⁴⁵Ti in the f7/2–p3/2–p1/2–f5/2 shell model with a Gaussian force, spin 5/2

⁴⁵Ti is modelled as two protons and three neutrons outside an inert ⁴⁰Ca core, in the finite basis of the orbits 0f7/2, 1p3/2, 1p1/2 and 0f5/2 at ε = 0, 2.1, 4 and 6.5 MeV. They interact only through the force v exp(−r₁₂²/(0.6 b)²), for oscillator orbitals of length b, with v = −72, −48, −12 and 30 MeV in triplet-even, singlet-even, triplet-odd and singlet-odd states. Bound E, the lowest of the 3,063 levels with spin I = 5/2.

Bounds are rounded outwards (lower ones down, upper ones up). Gaps come from the printed numbers.

Some diagonal elements of the interaction V, in MeV:
f7/2–f7/2, J = 0…7: −1.48, −0.89, −0.48, −0.54, −0.25, −0.61, −0.17, −1.36
f7/2–p3/2, J = 2…5: −0.43, −0.63, −0.09, −1.27 (T = 0) and −0.62, −0.08, −0.22, −0.07 (T = 1)
p3/2–p3/2, J = 0…3: −1.07, −0.84, −0.33, −1.24
Between J = 0 pairs in f7/2, p3/2, p1/2, f5/2, V ≈ [−1.48, −0.53, −0.36, −1.13; −0.53, −1.07, −0.70, −0.44; −0.36, −0.70, −0.58, −0.33; −1.13, −0.44, −0.33, −1.16].

Average over all determinants of protons (f7/2)², neutrons (f7/2)³. Pair counts times means of the unrounded V, isospin 0 then 1, are 3.375·(−0.9313) + 6.625·(−0.2963) for f7/2–f7/2. With Σε = 0, this centroid, taken without regard to spin, is −5.11.

H is the sum over 10 pairs of V + (ε₁ + ε₂)/4, whose lowest eigenvalues, with their (J, T), are at least −3.206 (1, 0), −2.129 (0, 1), −1.620 (3, 0) and −1.360 (7, 0). So E ≥ 10·(−3.206) ≥ −32.06. By Sasaki's bound one pair state holds at most (5 − 1)/2 = 2 pairs, so filling the multiplets gives E ≥ 6·(−3.206) + 4·(−2.129) ≥ −27.76.

Minimizing ⟨H⟩ over two-body density matrices that obey necessary conditions gives a lower bound. Coupled to good angular momentum, the matrix has 195 entries, with ⟨I²⟩ = 35/4 (which fixes the spin only on average) and ⟨T²⟩ ≥ 3/4. D, Q and G require ⟨O†O⟩ ≥ 0 for O = aa, a†a† and a†a, and T1 and T2 require ⟨O†O + OO†⟩ ≥ 0 for a†a†a† and a†a†a, in blocks labelled by the rank and isospin of O. Where a row's optimum clearly violates a block not yet imposed, one is named.
conditions | blocks, largest size | E ≥ | gap | violated eigenvalue | time
D | 14, 8 | −18.52 | 247% | G(1, 1): −0.27 | 50 ms
DQ | 28, 8 | −18.52 | 247% | G(1, 1): −0.27 | 0.1 s
DG | 30, 13 | −11.73 | 71% | T2(3/2, 1/2): −0.026 | 0.2 s
DQG | 44, 13 | −11.73 | 71% | T2(3/2, 1/2): −0.026 | 0.2 s
+T1 | 63, 61 | −11.73 | 71% | T2(3/2, 1/2): −0.026 | 2 s
+T2 | 84, 183 | −10.97 | 51% | – | 33 s
From above, diagonalization (18,045 states, 2 s) gives −8.98. So −10.97 ≤ E ≤ −8.98 MeV, with the lower bound from the +T2 row, whose own certificate isn't printed. Gaps to that upper bound are shares of 3.87 MeV, the trial state's gain below the centroid.

In the trial state, the DQG certificate's squares make up its gap of 2.75 MeV (G 75%, D 25%). Of its 16 G blocks, these matter most. Listed, from unrounded values, are the lowest eigenvalue at the DQ optimum, the MeV lost if the block is dropped, its squares' value in the trial state, and the main transitions in its leading square.
block | eigenvalue | loss | value | transitions
(3, 0) | −0.24 | 0.63 | 0.49 | 37% f5/2→f5/2, 25% f7/2→f7/2, 20% f5/2→f7/2
(1, 1) | −0.27 | 0.58 | 0.43 | 53% f5/2→f7/2, 12% p1/2→p3/2, 10% f7/2→f7/2
(5, 0) | −0.23 | 0.43 | 0.64 | 60% f5/2→f7/2, 20% f7/2→f7/2, 16% f5/2→f5/2
(1, 0) | −0.24 | 0.26 | 0.13 | 46% f5/2→f7/2, 24% f5/2→f5/2, 12% p1/2→p3/2
(2, 0) | −0.25 | 0.11 | 0.16 | 35% f5/2→p1/2, 23% p3/2→f7/2, 19% p1/2→f5/2
(2, 1) | −0.02 | 0.068 | 0.08 | 24% p3/2→f7/2, 21% f5/2→f7/2, 15% f5/2→p1/2
(4, 0) | −0.24 | 0.022 | 0.11 | 60% f5/2→p3/2, 17% p1/2→f7/2, 12% p3/2→f5/2

The orbits' occupations (uncertified), and the number of pairs in the fullest J = 0 isotriplet:
optimum | f7/2 | p3/2 | p1/2 | f5/2 | pairs
DQ | 3.82 | 0.68 | 0.20 | 0.30 | 6.00
DQG | 4.26 | 0.44 | 0.11 | 0.20 | 2.05
+T1 | 4.26 | 0.44 | 0.11 | 0.20 | 2.05
+T2 | 4.41 | 0.32 | 0.07 | 0.19 | 1.73
diagonalization | 4.59 | 0.26 | 0.05 | 0.10 | 0.98

The lowest level of each of these spins, with the same H, has these two lower bounds and upper bound:
I | DQG | +T2 | E ≤
1/2 | −11.82 | −11.05 | −7.32
3/2 | −11.80 | −11.04 | −8.74
5/2 | −11.73 | −10.97 | −8.98
7/2 | −11.63 | −10.86 | −9.35
9/2 | −11.49 | −10.69 | −8.13
11/2 | −11.31 | −10.47 | −8.44
13/2 | −11.10 | −10.19 | −7.60
These figures can't order I = 1/2, 3/2, 5/2, 9/2, 11/2 or 13/2 against I = 7/2.